Consistent marginals for the spin-½ XY chain with a field along x and off-diagonal exchange

Each site n ∈ ℤ has a spin Sₙ of length ½ (ħ = 1), and

H = Σₙ [−SˣₙSˣₙ₊₁ − 0.75 SʸₙSʸₙ₊₁ − 0.5 Sˣₙ + 0.25 (SᶻₙSˣₙ₊₁ + SˣₙSᶻₙ₊₁)].

Bound the ground-state energy per site, e, by requiring a cluster's density matrix to look translation invariant.

Gaps and percentages come from the printed, rounded numbers, unless stated otherwise.

On S₁S₂S₃, sharing each term equally among its copies gives

K = −(1/2) (Sˣ₁Sˣ₂ + Sˣ₂Sˣ₃) − (3/8) (Sʸ₁Sʸ₂ + Sʸ₂Sʸ₃) − (1/6) (Sˣ₁ + Sˣ₂ + Sˣ₃) + (1/8) (Sᶻ₁Sˣ₂ + Sˣ₁Sᶻ₂ + Sᶻ₂Sˣ₃ + Sˣ₂Sᶻ₃),

whose translates add up to H. The lowest of the 8 levels of K is −0.5437. So e ≥ −0.5437 (bounds are verified and rounded outwards). Averaged over translations, the true state has the same reduced density matrix (marginal) on S₁S₂ and S₂S₃, and minimizing ⟨K⟩ under that condition raises the bound to −0.5333. To see what matters, each row below requires one more operator to have the same mean on all its copies in the cluster. Each was picked for its gain and simplicity, from up to 13 tried at that step.

operator | copies' means in the previous optimal density matrix | e ≥ | part of the full gain so far
Sˣₙ | 0.468, 0.438, 0.468 | −0.5384 | 51%
Sᶻₙ | −0.131, −0.052, −0.131 | −0.5333 | 100%

The multipliers of these conditions add terms that cancel between translates. Rounded, they give the certificate

K′ = −0.5 Sˣ₁Sˣ₂ − 0.5 Sˣ₂Sˣ₃ − 0.375 Sʸ₁Sʸ₂ − 0.375 Sʸ₂Sʸ₃ + 0.2 Sˣ₁ − 0.9 Sˣ₂ + 0.2 Sˣ₃ + 0.125 (Sᶻ₁Sˣ₂ + Sˣ₁Sᶻ₂) + 0.125 (Sᶻ₂Sˣ₃ + Sˣ₂Sᶻ₃) − 0.05 Sᶻ₁ + 0.1 Sᶻ₂ − 0.05 Sᶻ₃.

The lowest of the 8 levels of K′ is −0.53352. So e ≥ −0.5336. The last row's −0.5333 uses the multipliers before rounding, in a separate certificate.

On S₁…S₄, equal shares give −0.53881, and equal marginals on S₁S₂S₃ and S₂S₃S₄ give −0.53068.

operator | copies' means in the previous optimal density matrix | e ≥ | part of the full gain so far | lost if only this row is dropped (from unrounded values)
SˣₙSˣₙ₊₁ | 0.235, 0.216, 0.235 | −0.53584 | 37% | 87%
SᶻₙSᶻₙ₊₁ | −0.047, −0.060, −0.047 | −0.53512 | 45% | 61%
SᶻₙSˣₙ₊₁ + SˣₙSᶻₙ₊₁ | −0.121, −0.081, −0.121 | −0.53069 | 99.9% | 54%

Rounded, the multipliers of these conditions give

K″ = 0.265 Sˣ₁Sˣ₂ − 1.53 Sˣ₂Sˣ₃ + 0.265 Sˣ₃Sˣ₄ − 0.25 Sʸ₁Sʸ₂ − 0.25 Sʸ₂Sʸ₃ − 0.25 Sʸ₃Sʸ₄ − 0.125 Sˣ₁ − 0.125 Sˣ₂ − 0.125 Sˣ₃ − 0.125 Sˣ₄ + 0.015 (Sᶻ₁Sˣ₂ + Sˣ₁Sᶻ₂) + 0.22 (Sᶻ₂Sˣ₃ + Sˣ₂Sᶻ₃) + 0.015 (Sᶻ₃Sˣ₄ + Sˣ₃Sᶻ₄) + 0.145 Sᶻ₁Sᶻ₂ − 0.29 Sᶻ₂Sᶻ₃ + 0.145 Sᶻ₃Sᶻ₄.

The lowest of the 16 levels of K″ is −0.53070. So e ≥ −0.53070. The last row's −0.53069 uses the multipliers before rounding, and the full −0.53068 uses all the conditions, in separate certificates.

Matrix-product states of bond dimension χ give e ≤ −0.529849 (χ = 2) and −0.529885 (χ = 4 to 32). The best product state found has −0.510122, so the correlation energy is about 0.019763. The table's three lower bounds impose no condition, equal means for the terms of H, and equal marginals. The gap from the third to −0.529885 is given relative to the correlation energy.

cluster | states | no condition | terms of H | marginals | gap | time
S₁S₂ | 4 | −0.583 | −0.583 | −0.583 | 269% | 0.01 s
S₁S₂S₃ | 8 | −0.5437 | −0.5384 | −0.5333 | 17% | 0.01 s
S₁…S₄ | 16 | −0.53881 | −0.53069 | −0.53068 | 4.0% | 0.01 s
S₁…S₅ | 32 | −0.5364 | −0.53011 | −0.53004 | 0.78% | 0.02 s
S₁…S₆ | 64 | −0.5350 | −0.529952 | −0.529923 | 0.19% | 0.08 s
S₁…S₇ | 128 | −0.5341 | −0.529916 | −0.529895 | 0.051% | 2 s

Hence −0.529895 ≤ e ≤ −0.529885. The lower bound comes from the marginals on S₁…S₇, by a separate certificate that is not printed.

uncertified mean | optimum on 3 spins | on 7 | trial state
SˣₙSˣₙ₊₁ | 0.229 | 0.232 | 0.232
SʸₙSʸₙ₊₁ | 0.062 | 0.049 | 0.049
Sˣₙ | 0.468 | 0.474 | 0.474
SᶻₙSˣₙ₊₁ + SˣₙSᶻₙ₊₁ | −0.096 | −0.095 | −0.095
Sᶻₙ | −0.077 | −0.080 | −0.080

The optimum has entropy under 0.01 bits on S₁S₂S₃ but 0.17 on S₁S₂, a drop that no translation-invariant state can have. On S₁…S₇ the drop is 0.14 bits.

With coefficient g on O = SᶻₙSˣₙ₊₁ + SˣₙSᶻₙ₊₁, equal marginals within S₁…S₆ and freshly optimized trial states with χ ≤ 16 give:

g | e ≥ | e ≤ | product state | gap | ⟨O⟩ at the optimum | in the trial state
0.125 | −0.520796 | −0.520759 | −0.502585 | 0.20% | −0.050 | −0.050
0.25 | −0.529923 | −0.529885 | −0.510122 | 0.19% | −0.095 | −0.095
0.375 | −0.544371 | −0.544332 | −0.522043 | 0.17% | −0.135 | −0.135
0.5 | −0.563272 | −0.563230 | −0.537622 | 0.16% | −0.167 | −0.167
0.75 | −0.611101 | −0.611048 | −0.576965 | 0.16% | −0.212 | −0.212